Barta's bound for the Heisenberg model on a 9-site fragment of the simple cubic lattice

For 9 spins 1/2, H = Σ Sᵢ·Sⱼ over 11 bonds: 1–2, 1–3, 1–6, 2–4, 2–7, 3–4, 3–5, 4–8, 6–7, 6–9, 7–8. Bound the lowest energy E with total Sᶻ = 1/2, and the step from E to the lowest energy with Sᶻ = 3/2.

Bounds are rounded outwards (lower ones down, upper ones up) unless marked “about”. Errors and the step's range come from the printed bounds.

Rotating the sublattice {2,3,6,8} by π about z (Marshall) makes every exchange element −1/2, so E ≥ min Hψ/ψ for any ψ > 0 on the 126 configurations with 4 spins down. By Lieb–Mattis the ground state has spin (5 − 4)/2 = 1/2, so E is its energy. If a counts antiparallel bonds, ψ = 1 has Hψ/ψ = 2.75 − a. As a is at most 11 and averages 11×2×4×5/(9×8) = 55/9, −8.25 ≤ E ≤ −3.361.

Take ψ = tᵃ with t = 1.32. Exchanging an antiparallel bond's spins adds −½t^(the change in a) to the diagonal energy. The worst configuration at each a:
a | configurations | down spins of the worst | Hψ/ψ
11 | 1 | {2,3,6,8} | −2.75 − ½(2t⁻² + 2t⁻³ + 7t⁻⁴) ≥ −4.912
10 | 2 | {1,4,5,7} | −2.25 − ½(3t⁻² + 2t⁻³ + 5t⁻⁴) ≥ −4.370
9 | 2 | {2,5,6,8} | −1.75 − ½(t² + t⁻¹ + 4t⁻² + t⁻³ + 2t⁻⁴) ≥ −4.695
8 | 16 | {3,4,6,7} | −1.25 − ½(6 + 2t⁻¹) ≥ −5.008
7 | 26 | {1,3,6,8} | −0.75 − ½(t⁴ + 4 + 2t⁻¹) ≥ −5.026
6 | 37 | {2,5,6,7} | −0.25 − ½(t³ + 2t² + 3) ≥ −4.643
5 | 24 | {5,6,7,8} | 0.25 − ½(t⁴ + t³ + 2t² + 1) ≥ −4.661
4 | 15 | {1,2,3,4} | 0.75 − ½(2t⁴ + t³ + t²) ≥ −4.308
3 | 3 | {2,4,7,8} | 1.25 − ½(3t⁴) ≥ −3.304
So E ≥ −5.026. Raising t worsens the row a = 7, and lowering it a = 8. Numerically, those values of a hold 22% and 23% of the true state's weight.

For comparison, H is the sum of the stars of 2 and 3 bonds around {2,3,6,8}, with the minima −(2 + 2)/4 and −(3 + 2)/4, so E ≥ −1 − 3×1.25 = −4.75.

The eigenvector certifies −4.42868 ≤ E ≤ −4.42867. Barta's and Rayleigh's bounds, each optimized, with parameters counted after symmetry and errors relative to that upper end:
  tᵃ (1 parameter): −5.010 (13%) and −4.242 (4.2%)
  a factor per bond and site (11 parameters): −4.616 (4.2%) and −4.382 (1.1%)
  + pairs at distance 2 (19 parameters): −4.583 (3.5%) and −4.406 (0.51%)
  + all pairs (20 parameters): −4.573 (3.3%) and −4.407 (0.49%)
Rayleigh's best t is about 1.433, and at its unrounded value Barta's bound is about −6.0.

With 3 spins down, such functions give [−3.742, −3.663]. So by them alone the step lies between −3.742 + 4.407 = 0.665 and −3.663 + 4.573 = 0.91. That sector's eigenvector certifies [−3.66739, −3.66738], and the two eigenvectors narrow the difference to [0.76128, 0.7613].